Fermions at fillings 2/9, 2/5 and 2/3 of the n = 1 Landau level, with dipolar repulsion

Spin-polarized fermions on the infinite plane are confined to the n = 1 Landau level, with ν particles per flux quantum. Lengths are in magnetic lengths. Parallel dipoles stand side by side in a frozen Gaussian transverse state with oscillator length 0.15. The net contact term is tuned to zero, and the rest falls as 1/r³. The pair potential is v(r) = (4/√π) ∫₀^∞ s² exp(−s²r²) ds/(1 + 0.045s²)^(3/2). The level's form factor is F = 1 − (1/2)x, with x = k². We bound ε, the least interaction energy per particle less the uniform mean field, in this projected model.

Bounds are rounded outwards: lower ones and their terms down, and upper ones (the trial states' energies) up. Gaps and percentages come from the printed numbers.

The guiding centres Rⱼ have a structure factor s = ⟨|Σⱼ exp(ik·Rⱼ)|²⟩/N ≥ 0, averaged over angles and without the mean density's peak. Write x = k² and [f] = ∫s f exp(−x/2) dx. A particle has on average aₘ = 2ν − 2(−1)ᵐ + [Lₘ] ≥ 0 partners of relative angular momentum m, with Laguerre's Lₘ(x). The statistics make aₘ = 0 for even m. Pairs of holes can't be negative in number either, so aₘ ≥ 8 − 4/ν for odd m. With U = (1 − (1/2)x)² v̂/(4π), ε = ε₀ + [U]/2, where ε₀ = −½∫U exp(−x/2) dx = −1.84193, rounded down. Since s ≥ 0, any W ≤ U has [W] ≤ [U]. A certificate is a W whose moment the constraints bound from below. Interval arithmetic proves each inequality for all x > 0.

Those are the pair constraints. For three-fermion operators O, ⟨O†O + OO†⟩ ≥ 0 gives matrix conditions on the same unknowns. T2 is for a pair with odd m and a hole with angular momentum j about it, up to some m + j. Its diagonal is aₘ/4 + [ψ] ≥ 1, where ψ = 2(i!/(i + l)!) xˡ Lᵢ⁽ˡ⁾(x)² exp(−x/2), i = min(m, j) and l = |m − j|. T1 is for three particles, up to some total angular momentum, and starts with 3a₁ + a₃ ≥ 16 − 16/(3ν).

ν = 2/9.
W = 0.996L₀ + 0.085L₁ + 0.888L₂ + 0.074L₃ = 2.043 − 2.083x + 1.11x²/2 − 0.074x³/6 ≤ U

x | 0.5 | 1 | 1.9 | 4 | 7.7 | 10 | 15
U | 1.313 | 0.554 | 0.005 | 1.860 | 13.28 | 24.57 | 58.01
W | 1.139 | 0.503 | 0.004 | 1.802 | 13.28 | 24.38 | 54.05

So [W] = 3.45 − 4.086ν + 0.085a₁ + 0.074a₃, and ε ≥ −1.84193 + 1.27100 = −0.57093.

ν = 2/5. Use T2 for m = 1 and j = 2, with ψ = x(2 − x)² exp(−x/2). The optimum with pair constraints alone violates it, with a₁/4 + [ψ] = 0.705.
W = 0.904L₀ + 0.0545L₁ + 0.836L₂ + 0.047L₃ + 0.074ψ = 1.8415 − 1.8675x + 0.977x²/2 − 0.047x³/6 + 0.074ψ ≤ U

x | 0.5 | 1 | 1.9 | 4 | 5.5 | 7 | 10.9 | 15
U | 1.313 | 0.554 | 0.005 | 1.860 | 5.375 | 10.44 | 29.74 | 58.01
W | 1.094 | 0.500 | 0.004 | 1.846 | 5.363 | 10.41 | 29.65 | 57.41

So [W] = 1.9098 + 0.035a₃ + 0.074(a₁/4 + [ψ] − 1) + 0.012(3a₁ + a₃ − 8/3), and ε ≥ −1.84193 + 0.95490 = −0.88703.

ν = 2/3. Use T2 for m = 1 and j = 2, with ψ = x(2 − x)² exp(−x/2). The optimum with pair constraints alone violates it, with a₁/4 + [ψ] = 0.884.
W = 0.881L₀ + 0.036L₁ + 0.831L₂ + 0.046L₃ + 0.068ψ = 1.794 − 1.836x + 0.969x²/2 − 0.046x³/6 + 0.068ψ ≤ U

x | 0.5 | 1 | 2.3 | 4.6 | 7 | 11.4 | 15
U | 1.313 | 0.554 | 0.045 | 3.068 | 10.44 | 32.78 | 58.01
W | 1.056 | 0.476 | 0.045 | 3.066 | 10.41 | 32.70 | 57.49

So [W] = 1.066 + 0.007(a₁ − 2) + 0.042(a₃ − 2) + 0.068(a₁/4 + [ψ] − 1) + 0.004(3a₁ + a₃ − 8), and ε ≥ −1.84193 + 0.53300 = −1.30893.

Upper bounds come from Hartree–Fock states. Uniform occupation gives νε₀, and each density wave adds its direct energy less its exchange. One crystal that converged poorly is left out.

State | ν = 2/9 | ν = 2/5 | ν = 2/3
uniform occupation | −0.4093 | −0.7367 | −1.2279
stripes | −0.4968 (period 4.9) | −0.8185 (period 4.9) | −1.2714 (period 4.9)
triangular Wigner crystal | −0.5236 | −0.8036 | −1.2722 (of holes)
triangular crystal of 2-particle bubbles | −0.4663 | −0.8250 | −1.2730 (of holes)
triangular crystal of 3-particle bubbles | – | −0.7955 | –

Optimized lower bounds follow, first from the pair constraints up to a given m, and last with one group of them left out.

Constraints | ν = 2/9 | ν = 2/5 | ν = 2/3 | Time
s ≥ 0 alone | −1.8420 | −1.8420 | −1.8420 | –
m ≤ 1 | −1.8420 | −1.8420 | −1.8420 | 0.03 s
m ≤ 3 | −0.5703 | −0.9012 | −1.3132 | 0.04 s
m ≤ 5 | −0.5503 | −0.9006 | −1.3132 | 0.05 s
m ≤ 7 | −0.5496 | −0.9006 | −1.3132 | 0.05 s
m ≤ 11 | −0.5493 | −0.8977 | −1.3117 | 0.08 s
m ≤ 15 | −0.5491 | −0.8971 | −1.3110 | 0.1 s
m ≤ 19 | −0.5489 | −0.8970 | −1.3110 | 0.1 s
pairs and T1 to 15 | −0.5489 | −0.8857 | −1.3110 | 0.2 s
pairs and T2 to 4 | −0.5489 | −0.8826 | −1.3057 | 0.2 s
pairs and T2 to 10 | −0.5482 | −0.8729 | −1.2999 | 0.5 s
pairs and T1 to 15 and T2 to 16 | −0.5452 | −0.8641 | −1.2975 | 0.9 s
m ≤ 19 without the statistics' zeros | −0.5492 | −0.9001 | −1.3121 | –
m ≤ 19 without aₘ ≥ 0 | −0.6462 | −0.9195 | −1.3110 | –
m ≤ 19 without hole pairs | – | – | −1.3294 | –

With gaps relative to the best trial state's gain over uniform occupation:
At ν = 2/9, −0.5452 ≤ ε ≤ −0.5236 (19%); T1 and T2 close 15% of the gap that pairs leave.
At ν = 2/5, −0.8641 ≤ ε ≤ −0.8250 (44%); T1 and T2 close 46% of the gap that pairs leave.
At ν = 2/3, −1.2975 ≤ ε ≤ −1.2730 (54%); T1 and T2 close 36% of the gap that pairs leave.

The first amplitudes at the relaxations' optima are uncertified, and 0 means under 0.0005.

m | 1 | 3 | 5 | 7
pseudopotential Vₘ | 0.191 | 0.132 | 0.0241 | 0.0110
ν = 2/9: aₘ with pair constraints | 0 | 0 | 0 | 3.39
with T1 and T2 | 0 | 0 | 0.99 | 1.52
in the best trial state | 0.03 | 0.31 | 1.03 | 1.65
ν = 2/5: aₘ with pair constraints | 0.64 | 0 | 5.19 | 1.59
with T1 and T2 | 1.06 | 0.18 | 3.09 | 1.50
in the best trial state | 1.14 | 0.86 | 1.68 | 2.06
ν = 2/3: aₘ with pair constraints | 2.06 | 2.00 | 4.55 | 2.59
with T1 and T2 | 2.29 | 2.00 | 3.50 | 2.79
in the best trial state | 2.52 | 2.19 | 2.54 | 2.81